A copper complex with 8 nuclei, in a field

An electron spin 1/2 has H = 70 Sᶻ + Σ A S·I (model values, MHz) with 1 × ⁶³Cu (I = 3/2, A = 50), 1 × ¹⁴N (I = 1, A = 40), 2 × ¹⁴N (I = 1, A = 5) and 4 × ¹H (I = 1/2, A = 3). Bound the lowest energy E at M = Sᶻ + Σ Iᶻ = −4, 0 and 2.

Bounds are rounded outwards (lower ones down, upper ones up), and the pieces' minima and the coefficients in Hψ/ψ are rounded down. Gains and percentages come from the printed bounds.

A star of bonds has no sign problem, so by Perron–Frobenius each group's total spin K is maximal in the lowest state, K = (3/2, 1, 2, 2). Give each a piece A S·K + βSᶻ − μm, with m = Sᶻ + Kᶻ. These sum to H − μM if Σβ = 70 + 3μ, and then E ≥ μM + the sum of their minima. Their lower Breit–Rabi levels are −A/4 − μm − ½√(A²(K+½)² + 2Aβm + β²), or AK/2 ± β/2 − μm in the stretched states m = ±(K+½). With μ = 0, β = (33, 34, 2, 1) gives E ≥ −72.478 − 49.103 − 8.147 − 4.820 = −134.548 at every M.

Barta's bound is E ≥ min Hψ/ψ for any ψ > 0, with the off-diagonal elements made negative. View a group as 2K qubits with n up, and take ψ = Π zⁿ. To the diagonal energy, flip-flops add −Σ|A|z(2K − n)/2 with the electron up, and −Σ|A|n/(2z) with it down.

M = −4. The basis state Sᶻ = −1/2, Kᶻ = (3/2, −1, −2, −2) gives E ≤ −(70 + 50×3/2 − 40×1 − 5×2 − 3×2)/2 = −44.5. With μ = −6 the minima are:
  A = 50, β = 23, at m = −1: −12.5 − 6 − ½√(100² − 2300 + 23²) ≥ −63.857
  A = 40, β = 19, at m = 1/2: −10 + 3 − ½√(60² + 760 + 19²) ≥ −41.355
  A = 5, β = 8, at m = −3/2: −1.25 − 9 − ½√(12.5² − 120 + 8²) ≥ −15.257
  A = 3, β = 2, at m = −5/2 (stretched): 3 − 1 − 15 ≥ −13.000
So E ≥ −63.857 − 41.355 − 15.257 − 13.000 + 24 = −109.469. With z = (0.94, 0.63, 0.051, 0.03), Hψ/ψ is at least:
  electron up, Σn = 2: −126.89 + 48.5n₁ + 32.6n₂ + 2.627n₃ + 1.545n₄, least at (0, 0, 0, 2): −123.8
  electron down, Σn = 3: 30.5 − 51.596n₁ − 51.747n₂ − 51.52n₃ − 51.5n₄, least at (1, 2, 0, 0): −124.59
So E ≥ −124.59 by Barta. Diagonalizing 29 states certifies [−86.666, −86.665], with ⟨Kᶻ⟩ ≈ (0.15, −0.05, −1.95, −1.98).

M = 0. The basis state Sᶻ = −1/2, Kᶻ = (3/2, 1, 0, −2) gives E ≤ −(70 + 50×3/2 + 40×1 − 3×2)/2 = −89.5. With μ = −2.4 the minima are:
  A = 50, β = 17, at m = 1: −12.5 + 2.4 − ½√(100² + 1700 + 17²) ≥ −64.848
  A = 40, β = 23.8, at m = 1/2: −10 + 1.2 − ½√(60² + 952 + 23.8²) ≥ −44.572
  A = 5, β = 13, at m = −3/2: −1.25 − 3.6 − ½√(12.5² − 195 + 13²) ≥ −10.557
  A = 3, β = 9, at m = −3/2: −0.75 − 3.6 − ½√(7.5² − 81 + 9²) ≥ −8.100
So E ≥ −64.848 − 44.572 − 10.557 − 8.100 = −128.077. With z = (1.3, 1.3, 1.3, 1), Hψ/ψ is at least:
  electron up, Σn = 6: −199 + 57.5n₁ + 46n₂ + 5.75n₃ + 3n₄, least at (0, 0, 2, 4): −175.5
  electron down, Σn = 7: 30.5 − 44.231n₁ − 35.385n₂ − 4.424n₃ − 3n₄, least at (3, 2, 2, 0): −181.811
So E ≥ −181.811 by Barta. Diagonalizing 92 states certifies [−105.865, −105.864], with ⟨Kᶻ⟩ ≈ (1.39, 0.94, −0.04, −1.88).

M = 2. The basis state Sᶻ = −1/2, Kᶻ = (3/2, 1, 2, −2) gives E ≤ −(70 + 50×3/2 + 40×1 + 5×2 − 3×2)/2 = −94.5. With μ = −1.4 the minima are:
  A = 50, β = 22, at m = 1: −12.5 + 1.4 − ½√(100² + 2200 + 22²) ≥ −67.412
  A = 40, β = 27, at m = 1/2: −10 + 0.7 − ½√(60² + 1080 + 27²) ≥ −46.073
  A = 5, β = 8.8, at m = 1/2: −1.25 + 0.7 − ½√(12.5² + 44 + 8.8²) ≥ −8.883
  A = 3, β = 8, at m = −1/2: −0.75 − 0.7 − ½√(7.5² − 24 + 8²) ≥ −6.356
So E ≥ −67.412 − 46.073 − 8.883 − 6.356 − 2.8 = −131.524. With z = (1.4, 1.4, 18, 1.3), Hψ/ψ is at least:
  electron up, Σn = 8: −379.3 + 60n₁ + 48n₂ + 47.5n₃ + 3.45n₄, least at (0, 0, 4, 4): −175.5
  electron down, Σn = 9: 30.5 − 42.858n₁ − 34.286n₂ − 2.639n₃ − 2.654n₄, least at (3, 2, 0, 4): −177.262
So E ≥ −177.262 by Barta. Diagonalizing 70 states certifies [−109.5898, −109.5897], with ⟨Kᶻ⟩ ≈ (1.43, 0.97, 1.87, −1.85).

Each bound's distance from the upper end of E's enclosure, relative to that end's gain below the basis state. The last two bounds optimize a log ψ that is quadratic in the n's:
M | gain | pieces | Barta | quadratic, lower | quadratic, upper
−4 | 42.165 | 54% | 90% | −86.753 (0.21%) | −86.665 (<0.01%)
0 | 16.364 | 136% | 464% | −108.13 (14%) | −105.832 (0.20%)
2 | 15.0897 | 145% | 448% | −111.45 (12%) | −109.5838 (0.039%)